Two-electron density-matrix bounds for HSCl⁺ with Cl–S–H at 180°, (9e, 7o)

The model geometry is Cs, with these bond lengths in Å: S–Cl 1.95; S–H 1.37. Angle: H–S–Cl 98°. From there the angle Cl–S–H is set to 180°. H is the Coulomb Hamiltonian of 9 electrons in the 7 natural orbitals of a ²A″ CASSCF/cc-pVDZ solution, with 12 inner orbitals (10 a′, 2 a″) kept full. This finite model is defined by its integrals in double precision, and its lower bounds say nothing about the continuum.

Orbitals (Cs labels; main atomic weights):
1 (a″): π(S–Cl); Cl 3p 86%, S 3p 13%
2 (a′): σ(S–H); S 3s 66%, H 1s 16%
3 (a′): S 3pπ
4 (a′): σ(S–Cl, S–H); S 3p 44%, Cl 3p 35%
5 (a″): π*(S–Cl); S 3p 86%, Cl 3p 14%
6 (a′): σ*(S–Cl, S–H); Cl 3p 40%, S 3s 25%
7 (a′): σ*(S–Cl, S–H); S 3p 36%, H 1s 31%, non-valence 15%

The determinant Φ with occupations |2222100⟩ and unpaired spins up lies at −857.1091 hartree. E is H's lowest doublet eigenvalue, in millihartree (mEh) from there, and −E will be called the correlation energy. How closely does each positivity condition bound E, and what does it forbid?

Energy bounds are rounded outwards (lower ones down, upper ones up). The gaps and percentages that follow come from the printed numbers, and are rounded down where marked ≥.

⟨H⟩ is linear in the one- and two-electron density matrices (the moments), so its minimum under conditions that every state obeys is a lower bound, here certified in interval arithmetic. The minimizing moments are called the optimum. With annihilators a, occupations n = a†a and their total N, ⟨B†B⟩ ≥ 0 for any linear combination B of monomials aa (D), a†a† (Q) or a†a (G). For aaa (T1) or a†aa (T2), the three-electron terms cancel in ⟨B†B + BB†⟩ ≥ 0. With S_z = S = 1/2, the sum rules are ⟨X(N↑ − 5)⟩ = ⟨X(N↓ − 4)⟩ = ⟨XS₊⟩ = 0 for X = 1 or a†a. They fix 10 ↑↑, 20 ↑↓ and 6 ↓↓ electron pairs, and 1, 6 and 3 hole pairs. The 923 distinct moments fill blocks of these sizes.
operators | A′ | A″
D, Q, ΔS_z = 0 | 29 | 20
D, Q, ΔS_z = ±1 | 11 | 10
G, ΔS_z = 0 | 58 | 40
G, ΔS_z = ±1 | 29 | 20
T1, ΔS_z = ±1/2 | 75 | 72
T1, ΔS_z = ±3/2 | 15 | 20
T2, ΔS_z = ±1/2 | 260 | 230
T2, ΔS_z = ±3/2 | 75 | 72

H couples Φ by V = 107 mEh to a function with occupations |2220120⟩ that lies Δ = 747 above it, so those two alone reach about Δ/2 − √(V² + Δ²/4) = −15. Full CI (240 ²A″ functions) gives a state Ψ with the leading weights |2222100⟩ 0.938, |2220120⟩ 0.016, |2202120⟩ 0.015, |1221210⟩ 0.0081, |2121111⟩ 0.0062, |2122110⟩ 0.0056 and occupations 1.985, 1.982, 1.967, 1.947, 1.012, 0.092, 0.016. Another doublet lies only about 11 mEh higher, so an optimum may resemble a mixture of states more than Ψ. Ψ proves E ≤ −51.223 and is numerically exact, so a lower bound's gap to that is its own slack. Among cheaper upper bounds, CISD (73 functions) gives −49.75, CISDT (170 functions) gives −50.70 and CISDTQ (231 functions) gives −51.213, with excitations counted by orbital occupations.

In the ladder, Pauli caps each spin orbital at one electron. An eigenvalue is the least value of a condition's mean square over B with coefficients of norm 1, and the last column has those below −10⁻⁵ of the next two conditions, at each optimum.
conditions | E ≥ | gap | gap over −E | seconds | eigenvalues
D | −5596 | 5544.777 | 10825% | 0.3 | Q −3.5, G −16
D+Pauli | −3382 | 3330.777 | 6503% | 0.3 | Q −1.0, G −5.9
DQ | −181.1 | 129.877 | 254% | 0.4 | G −0.40, T1 −0.22
DG | −93.2 | 41.977 | 82% | 0.4 | Q −0.15, T1 −0.14
DQG | −58.57 | 7.347 | 14% | 0.5 | T1 −0.015, T2 −0.021
DQG+T1 | −55.11 | 3.887 | 7.6% | 1 | T2 −0.0055
DQG+T2 | −51.451 | 0.228 | 0.45% | 6.5 | T1 −0.00007
DQG+T1+T2 | −51.449 | 0.226 | 0.44% | 7.4 | –

D alone lets orbital 4 [σ(S–Cl, S–H)] hold 4.01 electrons, and Pauli closes 40% of the D gap.

The D+Pauli optimum violates Q, for example on orbitals 1 [π(S–Cl)] and 4 [σ(S–Cl, S–H)]. For B = a†₁↓a†₄↑, B†B = (1−n₁↓)(1−n₄↑) = 1 − n₁↓ − n₄↑ + n₁↓n₄↑ has the mean 0.006 in Ψ, but −0.856 in that optimum. In all, Q closes 96% of the D+Pauli gap. Imposing this inequality alone gives E ≥ −3363, or 0.6% of the gain from Q. All of Q on these 2 orbitals gives E ≥ −3303, or 2.5% of that gain.

The DQ optimum violates G, for example on orbitals 4 [σ(S–Cl, S–H)] and 6, 7 [σ*(S–Cl, S–H)]. Take B₁ = a†₄↑a₆↑ and B₂ = a†₆↓a₇↓.
rounded mean of | Ψ | DQ
B₁†B₁ = (1−n₄↑)n₆↑ = n₆↑ − n₄↑n₆↑ | 0.022 | 0.045
B₂†B₂ = (1−n₆↓)n₇↓ = n₇↓ − n₆↓n₇↓ | 0.006 | −0.012
B₁†B₂ = a†₆↑a₄↑a†₆↓a₇↓ = a†₆↑a†₆↓a₇↓a₄↑ | 0.001 | 0.092
The last column's −0.012 for B₂ is already impossible, and the cross term makes it worse. For B = B₁ − B₂, ⟨B†B⟩ = 0.045 − 0.012 − 2×0.092 = −0.151, against 0.026 in Ψ. In all, G closes 94% of the DQ gap. Imposing this 2×2 block alone gives E ≥ −178.2, or 2.4% of the gain from G. All of G on these 3 orbitals gives E ≥ −169.3, or 9.6% of that gain.

The DG optimum violates Q, for example on orbitals 1 [π(S–Cl)] and 5 [π*(S–Cl)]. Take B₁ = a†₁↑a†₁↓ and B₂ = a†₁↓a†₅↑.
rounded mean of | Ψ | DG
B₁†B₁ = (1−n₁↑)(1−n₁↓) = 1 − n₁↑ − n₁↓ + n₁↑n₁↓ | 0.001 | −0.009
B₂†B₂ = (1−n₁↓)(1−n₅↑) = 1 − n₁↓ − n₅↑ + n₁↓n₅↑ | 0.000 | −0.012
B₁†B₂ = (1 − n₁↓)a†₅↑a₁↑ | 0.000 | −0.047
The last column's −0.012 for B₂ is already impossible, and the cross term makes it worse. For B = B₁ + B₂, ⟨B†B⟩ = −0.009 − 0.012 − 2×0.047 = −0.115, against 0.001 in Ψ. In all, Q closes 82% of the DG gap. Imposing this 2×2 block alone gives E ≥ −90.1, or 9.0% of the gain from Q. All of Q on these 2 orbitals gives E ≥ −87.1, or 18% of that gain.

The DQG optimum violates T1, for example on orbitals 4 [σ(S–Cl, S–H)] and 6, 7 [σ*(S–Cl, S–H)]. For B = a₇↓a₆↓a₄↓ (braces are anticommutators), {B†, B} = n₄↓n₆↓n₇↓ + (1−n₄↓)(1−n₆↓)(1−n₇↓) = 1 − n₄↓ − n₆↓ − n₇↓ + n₄↓n₆↓ + n₄↓n₇↓ + n₆↓n₇↓ has the mean 0.001 in Ψ, but −0.004 in that optimum. In all, T1 closes 47% of the DQG gap. Imposing this inequality alone gives E ≥ −58.32, or 7.2% of the gain from T1. All of T1 on these 3 orbitals gives E ≥ −58.10, or 14% of that gain.

The DQG optimum violates T2, for example on orbitals 3 [S 3pπ], 5 [π*(S–Cl)] and 6 [σ*(S–Cl, S–H)]. Take B₁ = a†₃↑a₆↓a₅↓ and B₂ = a†₆↑a₅↓a₃↓.
rounded mean of | Ψ | DQG
{B₁†, B₁} = (1−n₃↑)n₅↓n₆↓ + n₃↑(1−n₅↓)(1−n₆↓) = n₃↑ − n₃↑n₅↓ − n₃↑n₆↓ + n₅↓n₆↓ | 0.946 | 0.927
{B₂†, B₂} = n₃↓n₅↓(1−n₆↑) + (1−n₃↓)(1−n₅↓)n₆↑ | 0.022 | 0.020
{B₁†, B₂} = [n₅↓ + (1−n₅↓)]a†₆↑a†₆↓a₃↓a₃↑ = a†₆↑a†₆↓a₃↓a₃↑ | −0.119 | −0.160
In the last column the cross term's size exceeds the Cauchy–Schwarz limit √(0.927×0.020) = 0.136. For B = B₁ + 5B₂, ⟨B†B + BB†⟩ = 0.927 + 25×0.020 − 10×0.160 = −0.173, against 0.306 in Ψ. In all, T2 closes 97% of the DQG gap. Imposing this 2×2 block alone gives E ≥ −58.48, or 1.3% of the gain from T2. All of T2 on these 3 orbitals gives E ≥ −58.42, or 2.1% of that gain.

The DQG+T1 optimum violates T2, for example on orbitals 1 [π(S–Cl)], 3 [S 3pπ] and 5 [π*(S–Cl)]. Take B₁ = a†₁↑a₅↓a₃↓ and B₂ = a†₁↑a₃↓a₁↓.
rounded mean of | Ψ | DQG+T1
{B₁†, B₁} = (1−n₁↑)n₃↓n₅↓ + n₁↑(1−n₃↓)(1−n₅↓) = n₁↑ − n₁↑n₃↓ − n₁↑n₅↓ + n₃↓n₅↓ | 0.0155 | 0.0218
{B₂†, B₂} = (1−n₁↑)n₁↓n₃↓ + n₁↑(1−n₁↓)(1−n₃↓) | 0.0016 | 0.0020
{B₁†, B₂} = −[(1−n₁↑)n₃↓ − n₁↑(1−n₃↓)]a†₅↓a₁↓ = (n₁↑ − n₃↓)a†₅↓a₁↓ | 0.0040 | 0.0082
In the last column the cross term's size exceeds the Cauchy–Schwarz limit √(0.0218×0.0020) = 0.0066. For B = B₁ − 2B₂, ⟨B†B + BB†⟩ = 0.0218 + 4×0.0020 − 4×0.0082 = −0.0030, against 0.0059 in Ψ. In all, T2 closes 94% of the DQG+T1 gap. Imposing this 2×2 block alone gains next to nothing. All of T2 on these 3 orbitals gives E ≥ −55.09, or 0.5% of the gain from T2.

The optima's moments, here and above, are uncertified. In this selection, n with no arrow counts both spins, and S is an orbital's spin.
rounded mean of | Ψ | DQG+T1+T2 | DQG+T1 | DQG | DQ
n₁ | 1.985 | 1.984 | 1.976 | 1.973 | 1.668
n₂ | 1.982 | 1.982 | 1.980 | 1.977 | 1.934
n₃ | 1.967 | 1.964 | 1.935 | 1.914 | 1.708
n₄ | 1.947 | 1.946 | 1.946 | 1.946 | 1.844
n₅ | 1.012 | 1.014 | 1.021 | 1.038 | 0.878
n₆ | 0.092 | 0.094 | 0.121 | 0.128 | 0.849
n₇ | 0.016 | 0.016 | 0.020 | 0.023 | 0.120
a†₆↑a†₆↓a₄↓a₄↑ | −0.122 | −0.122 | −0.120 | −0.116 | −0.094
a†₆↑a†₆↓a₃↓a₃↑ | −0.119 | −0.121 | −0.138 | −0.160 | −0.207
a†₇↑a†₇↓a₄↓a₄↑ | −0.043 | −0.043 | −0.050 | −0.062 | −0.123
S₄·S₆ | −0.004 | −0.004 | −0.004 | −0.004 | −0.017
S₄·S₇ | −0.004 | −0.004 | −0.005 | −0.005 | −0.022

So −51.449 ≤ E ≤ −51.223. CISD provably holds at least 49.75/58.57 ≥ 84.9% of the correlation energy by DQG, and 49.75/51.449 ≥ 96.6% by DQG+T1+T2.